A trapped particle with a non-parabolic dispersion

(a) A particle on the line has the energy K + x², with ħ = 1 and K = p⁴/4 − 2p, where p is its momentum. Enclose its lowest level, written E₀.
(b) As in (a), with K = 9p⁴ − 2p.

Bounds are rounded outwards (lower ones down, upper ones up). Gaps and percentages come from the rounded numbers as printed.

(a) In momentum space the trap acts as the kinetic energy and K as the potential. Renaming p as x gives H = −d²/dx² + V. Here V = x⁴/4 − 2x.

For real W(x), integrating ‖ψ′ + Wψ‖² by parts gives H = A†A + U, with A = d/dx + W and U = V + W′ − W². As A†A ≥ 0, E₀ ≥ inf U, and a number lies under U if the difference can be written with no negative term.

With W = ax², U = (1/4 − a²)x⁴ + (2a − 2)x, and inf U is largest near a = 0.366. For W = x²/3,
  W′ = 2x/3 and W² = x⁴/9
  U = 5x⁴/36 − 4x/3
  U + 67/50 = 5x⁴/36 − 4x/3 + 67/50 = (5/36)(x² − 9/5)² + (1/2)(x − 4/3)² + 1/900 ≥ 0
so E₀ ≥ −67/50 = −1.34.

With W = bx² + a, U = (1/4 − b²)x⁴ − 2abx² + (2b − 2)x − a², and inf U is largest near a = −0.500 and b = 0.500. For W = x²/2 − 1/2,
  W′ = x and W² = x⁴/4 − x²/2 + 1/4
  U = x²/2 − x − 1/4
  U + 3/4 = x²/2 − x + 1/2 = (1/2)(x − 1)² ≥ 0
so E₀ ≥ −3/4 = −0.75.

With W = kx² + bx + a, U = (1/4 − k²)x⁴ − 2bkx³ − (2ak + b²)x² + (−2ab + 2k − 2)x + b − a², and inf U is largest near a = −0.993, b = 0.523 and k = 0.381. For W = 19x²/50 + 53x/100 − 1,
  W′ = 19x/25 + 53/100 and W² = 361x⁴/2500 + 1007x³/2500 − 4791x²/10000 − 53x/50 + 1
  U = 66x⁴/625 − 1007x³/2500 + 4791x²/10000 − 9x/50 − 47/100
  U + 99/200 = (x − 1/4)²[(66/625)(x − 875/528)² + 1429/686400] + (9/1664)(x − 67/60)² ≥ 0
so E₀ ≥ −99/200 = −0.495.

Upper bound. The mean energy of any trial state is at least E₀. Take ψ = φ = e^(−3(x − 1)²/4), so that ψ′/φ = 3/2 − 3x/2. Averaging over the normalized φ², x is Gaussian with mean 1 and variance 1/3, so ⟨x⟩ = 1, ⟨x²⟩ = 4/3 and ⟨x⁴⟩ = 10/3. Then
  kinetic = ⟨9x²/4 − 9x/2 + 9/4⟩ = 3 − 9/2 + 9/4 = 3/4
  potential = ⟨x⁴/4 − 2x⟩ = 5/6 − 2 = −7/6
and E₀ ≤ 3/4 − 7/6 = −5/12 < −0.416.

So −0.495 ≤ E₀ ≤ −0.416, a gap of 5.5% of the zero-point energy (1.44). Numerically (uncertified) E₀ ≈ −0.4494. On the same scale the lower bounds −1.340, −0.750 and −0.495 miss it by 62%, 21% and 3.2%, and the upper by 2.3%.

(b) Here V = 9x⁴ − 2x.

With W = ax, U = 9x⁴ − a²x² − 2x + a, and inf U is largest near a = 1.78. For W = 2x,
  W′ = 2 and W² = 4x²
  U = 9x⁴ − 4x² − 2x + 2
  U − 1/2 = 9x⁴ − 4x² − 2x + 3/2 = 9(x² − 1/3)² + 2(x − 1/2)² ≥ 0
so E₀ ≥ 1/2 = 0.5.

With W = bx + a, U = 9x⁴ − b²x² − (2ab + 2)x + b − a², and inf U is largest near a = −0.454 and b = 2.20. For W = 2x − 1/2,
  W′ = 2 and W² = 4x² − 2x + 1/4
  U = 9x⁴ − 4x² + 7/4
  U − 47/36 = 9x⁴ − 4x² + 4/9 = 9(x² − 2/9)² ≥ 0
so E₀ ≥ 47/36 > 1.305.

Upper bound. Take ψ = φ = e^(−3(x − 1/8)²/2), so that ψ′/φ = 3/8 − 3x. Averaging over the normalized φ², x is Gaussian with mean 1/8 and variance 1/6, so ⟨x⟩ = 1/8, ⟨x²⟩ = 35/192 and ⟨x⁴⟩ = 1219/12288. Then
  kinetic = ⟨9x² − 9x/4 + 9/64⟩ = 105/64 − 9/32 + 9/64 = 3/2
  potential = ⟨9x⁴ − 2x⟩ = 3657/4096 − 1/4 = 2633/4096
and E₀ ≤ 3/2 + 2633/4096 = 8777/4096 < 2.143.

So 1.305 ≤ E₀ ≤ 2.143, a gap of 32% of the zero-point energy (2.66). Numerically (uncertified) E₀ ≈ 2.0846. On the same scale the lower bounds 0.500 and 1.305 miss it by 60% and 29%, and the upper by 2.2%.